A two-dimensional donor at the focus of a hard half ellipse

Let r₁ and r₂ be the distances from z = −0.5 and z = 0.5 on the axis. An electron is kept to r₁ + r₂ < 1.5 and z > 0, with ψ = 0 on the boundary and H = −½∇² − 1/r₂, in effective atomic units. Enclose E, the lowest level that is even in y, in the continuum (y, z) plane.

Bounds are rounded outwards (lower ones down, upper ones up), as are the least and greatest ratios before they are added. Gaps come from the printed numbers.

Removing the wall gives E ≥ −2. The disc of radius 0.25 about the nucleus fits inside, so a local-energy bound in it gives E ≤ 31.63. The disc of radius 0.75 contains the cavity, so a local-energy bound in it gives E ≥ −0.223.

With ξ, η = (r₁ ± r₂) and ψ = f(ξ)g(η), 2r₁r₂(H − ε)ψ/ψ = α(ξ) + β(η), where
  αf = (1 − ξ²)f″ − ξf′ − (½εξ² + ξ)f,
  βg = (η² − 1)g″ + ηg′ + (½εη² − η)g.
For positive f and g that vanish at the wall, min α + min β ≥ 0 proves E ≥ ε, and max α + max β ≤ 0 proves E ≤ ε, since (H − ε)ψ/ψ then has one sign (Barta). Put ξ = 1 + ½t in f and η = 1 − t in g, with derivatives in t from now on. When a quotient's numerator and denominator are expanded in t^j(1 − t)^(n − j), it is a weighted mean of the ratios of their coefficients.

At ε = 8.1:
  αf = −(4t + t²)f″ − (2 + t)f′ − (5.05 + 4.55t + 1.0125t²)f, and a finite α needs f″(1) = −(3/5)f′(1),
  f = (1 − t)(23 − 3t²) = 23 − 23t − 3t² + 3t³,
  α = (−70.15 + 0.35t + 18.8625t² + 13.65t³ + 3.0375t⁴)/(23 − 3t²),
  with ratios −70.15/23 ≈ −3.050, −280.25/92 ≈ −3.046, −400.9875/135 ≈ −2.970, −228.175/86 ≈ −2.653, −34.25/20 ≈ −1.713.
  βg = −(2t − t²)g″ − (1 − t)g′ + (3.05 − 7.1t + 4.05t²)g, and a finite β needs g″(1) = 0,
  g = (1 − t)(34 + 32t − 7t² − 10t³ + 3t⁴) = 34 − 2t − 39t² − 3t³ + 13t⁴ − 3t⁵,
  β = (105.7 + 90.2t + 12.15t² − 119.2t³ + 126.8t⁴ − 61.8t⁵ + 12.15t⁶)/(34 + 32t − 7t² − 10t³ + 3t⁴),
  with ratios 105.7/34 ≈ 3.109, 724.4/236 ≈ 3.069, 2048.65/663 ≈ 3.090, 2945.4/962 ≈ 3.062, 2329.6/761 ≈ 3.061, 968/312 ≈ 3.103, 166/52 ≈ 3.192.
Since −3.05 + 3.06 > 0, E ≥ 8.1.

At ε = 8.7:
  αf = −(4t + t²)f″ − (2 + t)f′ − (5.35 + 4.85t + 1.0875t²)f,
  f = (1 − t)(405 + 2t − 62t² + 3t³ + 2t⁴) = 405 − 403t − 64t² + 65t³ − t⁴ − 2t⁵,
  α = (−1360.75 + 2.05t + 164.5625t² + 36.475t³ − 7.825t⁴ − 12.9625t⁵ − 2.175t⁶)/(405 + 2t − 62t² + 3t³ + 2t⁴),
  with ratios −1360.75/405 ≈ −3.3599, −8162.45/2432 ≈ −3.3563, −20236.4375/6023 ≈ −3.3599, −26499.775/7875 ≈ −3.3651, −19301.775/5734 ≈ −3.3662, −7415.1875/2205 ≈ −3.3629, −1180.625/350 ≈ −3.3732.
  βg = −(2t − t²)g″ − (1 − t)g′ + (3.35 − 7.7t + 4.35t²)g,
  g = (1 − t)(7 + 7t − t² − 3t³ + t⁴) = 7 − 8t² − 2t³ + 4t⁴ − t⁵,
  β = (23.45 + 17.55t + 19.2t² − 55.9t³ + 47.1t⁴ − 20.75t⁵ + 4.35t⁶)/(7 + 7t − t² − 3t³ + t⁴),
  with ratios 23.45/7 ≈ 3.3500, 158.25/49 ≈ 3.2296, 458.7/139 ≈ 3.3000, 665.4/203 ≈ 3.2778, 521.85/161 ≈ 3.2413, 211/66 ≈ 3.1970, 35/11 ≈ 3.1818.
Since −3.356 + 3.350 < 0, E ≤ 8.7.

Polynomials fitted to flatten α and β do better, and are checked exactly. Numerical solutions guide the fits and each ε. The ranges are taken at ε ≈ E, and gaps are relative to the rise 10.4 above the free level. Degree 2 gave no enclosure.
degree | range of α | range of β | lower | upper | relative gap | seconds
3 | 0.41 | 0.30 | 6.7 | 10.7 | 0.38 | 0.2
4 | 0.030 | 0.20 | 7.9 | 9.1 | 0.12 | 0.2
6 | 8.4e-5 | 6.3e-4 | 8.4259 | 8.4292 | 3.2e-4 | 0.2
8 | 1.1e-7 | 6.2e-5 | 8.42741 | 8.42769 | 2.7e-5 | 0.2
11 | 3.4e-12 | 3.3e-7 | 8.4275500 | 8.4275515 | 1.4e-7 | 0.2
α and β approach the separation constants −3.204 and 3.204 (uncertified).

Varying the wall's ξ:
wall's ξ | lower | upper
1.35 | 14.1461 | 14.1462
1.5 | 8.4275 | 8.4276
1.7 | 4.4497 | 4.4498
1.9 | 2.3542 | 2.3543